A correlation in the attractive lattice gas on the diamond lattice

The infinite diamond lattice has sites A and B in each cell (x,y,z). The bonds are A–B, A–B(−1,0,0), A–B(0,−1,0), A–B(0,0,−1) and their translates, where a bare letter means cell 0. Each site holds n = 0 or 1 particles. The Boltzmann weight has a factor (5/2)^(nᵢnⱼ) for each bond and (1/8)^nᵢ for each site. Bound ⟨nᵢnⱼ⟩ on sites A and B(0,0,−1), averaged over the lattice's symmetries, in any periodic Gibbs state.

Bounds are rounded outwards (lower ones down, upper ones up), and the gaps between them come from the printed numbers.

Averaging over lattice symmetries keeps a state Gibbs. In a Gibbs state any finite set of free sites has Boltzmann probabilities given its boundary (the Dobrushin–Lanford–Ruelle equations), but the boundary's distribution is unknown. So any quantity's average lies between its least and greatest conditional mean, and terms that average to zero by symmetry may be added to it first. The tables give these conditional means, with one boundary state for each distinct row of means, and in each ⟨X⟩ is the wanted average.

Let site 0 = A be free, with the boundary 1 = B, 2 = B(−1,0,0), 3 = B(0,−1,0), 4 = B(0,0,−1). Take X = (n₀n₁ + n₀n₂ + n₀n₃ + n₀n₄)/4, Y = n₀ and V = (n₁ + n₂ + n₃ + n₄)/4. By symmetry ⟨Y⟩ = ⟨V⟩.
boundary | odds 0:1 | X | Y | V | X + (1/2)(Y − V) | X + (53/18)(Y − V)
0000 | 8:1 | 0 | 1/9 | 0 | 0.056 | 0.327
0001 | 16:5 | 5/84 | 5/21 | 1/4 | 3/56 | 0.024
0011 | 32:25 | 25/114 | 25/57 | 1/2 | 0.189 | 0.038
0111 | 64:125 | 125/252 | 125/189 | 3/4 | 0.452 | 0.235
1111 | 128:625 | 625/753 | 625/753 | 1 | 0.745 | 2233/6777
X + (1/2)(Y − V) is least at 0001, so ⟨X⟩ ≥ 3/56. X + (53/18)(Y − V) is greatest at 1111, so ⟨X⟩ ≤ 2233/6777.

Let sites 0 = B(−1,0,0) and 1 = A be free, with the boundary 2 = A(−1,0,0), 3 = A(−1,1,0), 4 = A(−1,0,1), 5 = B, 6 = B(0,−1,0), 7 = B(0,0,−1). Take X = n₀n₁, Y = (n₀ + n₁)/2, V = (n₂ + n₃ + n₄ + n₅ + n₆ + n₇)/6 and W = (n₀n₂ + n₀n₃ + n₀n₄ + n₁n₅ + n₁n₆ + n₁n₇)/6. By symmetry ⟨Y⟩ = ⟨V⟩ and ⟨X⟩ = ⟨W⟩.
boundary | odds 00:01:10:11 | X | Y | V | W | X + (7/8)(Y − V) + (1/11)(X − W) | X + (4/3)(Y − V) + (8/7)(X − W)
000000 | 128:16:16:5 | 1/33 | 7/55 | 0 | 0 | 0.144 | 271/1155
000001 | 256:80:32:25 | 25/393 | 27/131 | 1/6 | 35/786 | 0.09986 | 0.138
000011 | 512:400:64:125 | 0.1135 | 119/367 | 1/3 | 0.1589 | 0.101 | 0.050
000111 | 1024:2000:128:625 | 0.1655 | 0.4472 | 1/2 | 0.3475 | 0.103 | −0.113
001001 | 512:160:160:125 | 125/957 | 95/319 | 1/3 | 95/957 | 0.102 | 0.119
001011 | 1024:800:320:625 | 0.2257 | 395/923 | 1/2 | 0.2284 | 0.162 | 0.127
001111 | 2048:4000:640:3125 | 0.3185 | 0.5549 | 2/3 | 0.4270 | 0.211 | 0.045
011011 | 2048:1600:1600:3125 | 0.373 | 0.564 | 2/3 | 0.376 | 0.283 | 0.233
011111 | 4096:8000:3200:15625 | 0.50532 | 0.68643 | 5/6 | 0.58496 | 0.370 | 0.218
111111 | 8192:16000:16000:78125 | 0.660 | 0.796 | 1 | 0.796 | 0.469 | 0.233
X + (7/8)(Y − V) + (1/11)(X − W) is least at 000001, so ⟨X⟩ ≥ 0.0998. X + (4/3)(Y − V) + (8/7)(X − W) is greatest at 000000, so ⟨X⟩ ≤ 271/1155.

Using every such identity gives a linear program for the boundary states' probabilities. Each row below adds one set of free sites, which replaces any that it contains. Gaps are relative to |⟨nᵢnⱼ⟩|, which is 0.137 at the last row's midpoint.
region added | unknowns | ⟨nᵢnⱼ⟩ ≥ | ⟨nᵢnⱼ⟩ ≤ | gap | time
each single site | 5 | 0.053 | 0.329 | 201% | <0.01 s
B(−1,0,0), A | 13 | 0.101 | 0.207 | 77% | 0.01 s
B(0,−1,0), A(1,−1,0), A | 84 | 0.114 | 0.170 | 41% | 0.04 s
B(0,0,−1), A(1,0,−1), A(0,1,−1), A | 208 | 0.119 | 0.170 | 37% | 0.1 s
B(0,0,−1), A(1,0,−1), B(0,−1,0), A(1,−1,0), A | 1,296 | 0.123 | 0.149 | 19% | 10 s
B(1,−1,−1), B(0,0,−1), A(1,0,−1), B(0,−1,0), A(1,−1,0), A | 638 | 0.124 | 0.149 | 18% | 2 s

In row 4, the range is [0.039, 0.591] from one region and its own symmetries alone, [0.109, 0.206] with identities between single sites and [0.119, 0.170] with those between pairs. With the weight (5/2)^(nᵢnⱼ) changed to w^(nᵢnⱼ), row 4 gives [0.020, 0.021] at w = 4/3, [0.032, 0.034] at w = 5/3, [0.901, 0.912] at w = 4 and [0.986, 0.987] at w = 6.